Bounds from concavity in the Hubbard model on a branched chain with five sites per cell at n = 1

Spin-½ electrons move on an infinite one-dimensional lattice with sites A, B, C, D and E in each cell. Each cell's bonds, with the far end's cell offset in brackets, are of three types:
  α: A–C, A–D
  β: B–E
  γ: D–E, E–C(1)
Coordination numbers are 2 for A, C and D, 1 for B, and 3 for E.

  H = −Σ_bonds t T_ij + Σ_sites (U/2) q_i²,

with T_ij = Σ_σ (c†_iσ c_jσ + h.c.) and q_i = n_i − 1. Here t = 1 and U = 2. There is n = 1 electron per site, and e is the ground-state energy per site. What do energy bounds at other values of U prove about w = ⟨∂H/∂U⟩ per site, in any ground state at U = 2?

Bounds on e and w are rounded outwards (lower ones down, upper ones up). Gaps come from the printed numbers.

Here w = 0.1⟨q_i² on A⟩ + 0.1⟨q_i² on B⟩ + 0.2⟨q_i² on C and D⟩ + 0.1⟨q_i² on E⟩, averaged over equivalent terms. The ground state at U = 2 is a trial state at any other U, so e(U) ≤ e(2) + (U − 2)w. A lower bound at a larger U therefore limits w from below, and one at a smaller U from above.

Lower bounds come from Anderson's argument. In a symmetry-averaged state equivalent terms have equal means, so one cell of H has the same mean as any cluster operator h with the same total coefficient for each type of term. That mean is at least the lowest level of h over all particle numbers. The equivalent sites are C ~ D. The coefficients are optimized on the sites A0 B0 D0 E0, and then on A0 B0 C0 D0 E0 A1 C1 D1, there with T_ij and S_i·S_j allowed on further pairs (S_i the spin at i), in 5 s a point. Sites are named by position, so B1 is site B of cell 1. Upper bounds are from matrix-product states of bond dimension up to 56. The gap between the two is given relative to the energy that the upper bound gains over uncorrelated sites, filled at random so as to minimize just the on-site terms. These have energy 0.

At U = 2, with sites numbered from 1 as listed, the coefficients on four sites round to
  h = −2 T_13 − T_24 − 2 T_34 + q_1² + q_2² + 2 q_3² + q_4².
With 0, 1, 2, … electrons the lowest levels are about 5.00, 0.56, −2.83, −4.25, −5.104, −4.25, −2.83, 0.56, 5.00. The proved minimum gives e ≥ −5.1038/5 ≥ −1.0208.

At U = 4, the coefficients on four sites round to
  h = −2 T_13 − T_24 − 2 T_34 + 2 q_1² + 2 q_2² + 4 q_3² + 2 q_4².
The levels are about 10.00, 3.96, −0.10, −2.35, −3.700, −2.35, −0.10, 3.96, 10.00. The proved minimum gives e ≥ −3.6996/5 ≥ −0.7400.

The table's other lower bounds, including all those on 8 sites, come from separate certificates that are not shown. Unless stated otherwise, what follows uses the better lower bound in each row.
U | lower bound, 4 sites | lower bound, 8 sites | upper bound | gap
0 | −1.4423 | −1.2137 | – | –
0.5 | −1.3223 | −1.0994 | – | –
1 | −1.2122 | −0.9958 | −0.9798 | 1.6%
1.5 | −1.1118 | −0.9017 | – | –
2 | −1.0208 | −0.8168 | −0.8019 | 1.9%
3 | −0.8650 | −0.6732 | – | –
4 | −0.7400 | −0.5615 | −0.5517 | 1.8%
6 | −0.5606 | −0.4112 | – | –
8 | −0.4442 | −0.3204 | – | –

The chords from U = 2 are:
  to 0: w ≤ (−0.8019 + 1.2137)/2 ≤ 0.206
  to 0.5: w ≤ (−0.8019 + 1.0994)/1.5 ≤ 0.199
  to 1: w ≤ (−0.8019 + 0.9958) ≤ 0.194
  to 1.5: w ≤ (−0.8019 + 0.9017)/0.5 ≤ 0.200
  to 3: w ≥ (−0.6732 + 0.8019) ≥ 0.128
  to 4: w ≥ (−0.5615 + 0.8019)/2 ≥ 0.120
  to 6: w ≥ (−0.4112 + 0.8019)/4 ≥ 0.097
  to 8: w ≥ (−0.3204 + 0.8019)/6 ≥ 0.080
So 0.128 ≤ w ≤ 0.194, from U = 3 and 1. The trial state has 0.159 (uncertified). With four sites the range is 0.060 to 0.321. The short chord to 1.5 is not the best, and over so small a step the gap 0.0149 amounts to 0.030 in w.

At U = 1 the best chords go to 2 and 0: w ≥ (−0.8168 + 0.9798) ≥ 0.163 and w ≤ (−0.9798 + 1.2137) ≤ 0.234, against 0.196 in the trial state.
At U = 4 the best chords go to 6 and 3: w ≥ (−0.4112 + 0.5517)/2 ≥ 0.070 and w ≤ (−0.5517 + 0.6732) ≤ 0.122, against 0.095 in the trial state.
Thus w falls by at least 0.041 from U = 1 to 4. Concavity also fills in the table: e(2.5) is at least the average of −0.8168 and −0.6732, so at least −0.7450, and at most −0.8019 + 0.5 × (0.194) ≤ −0.7049.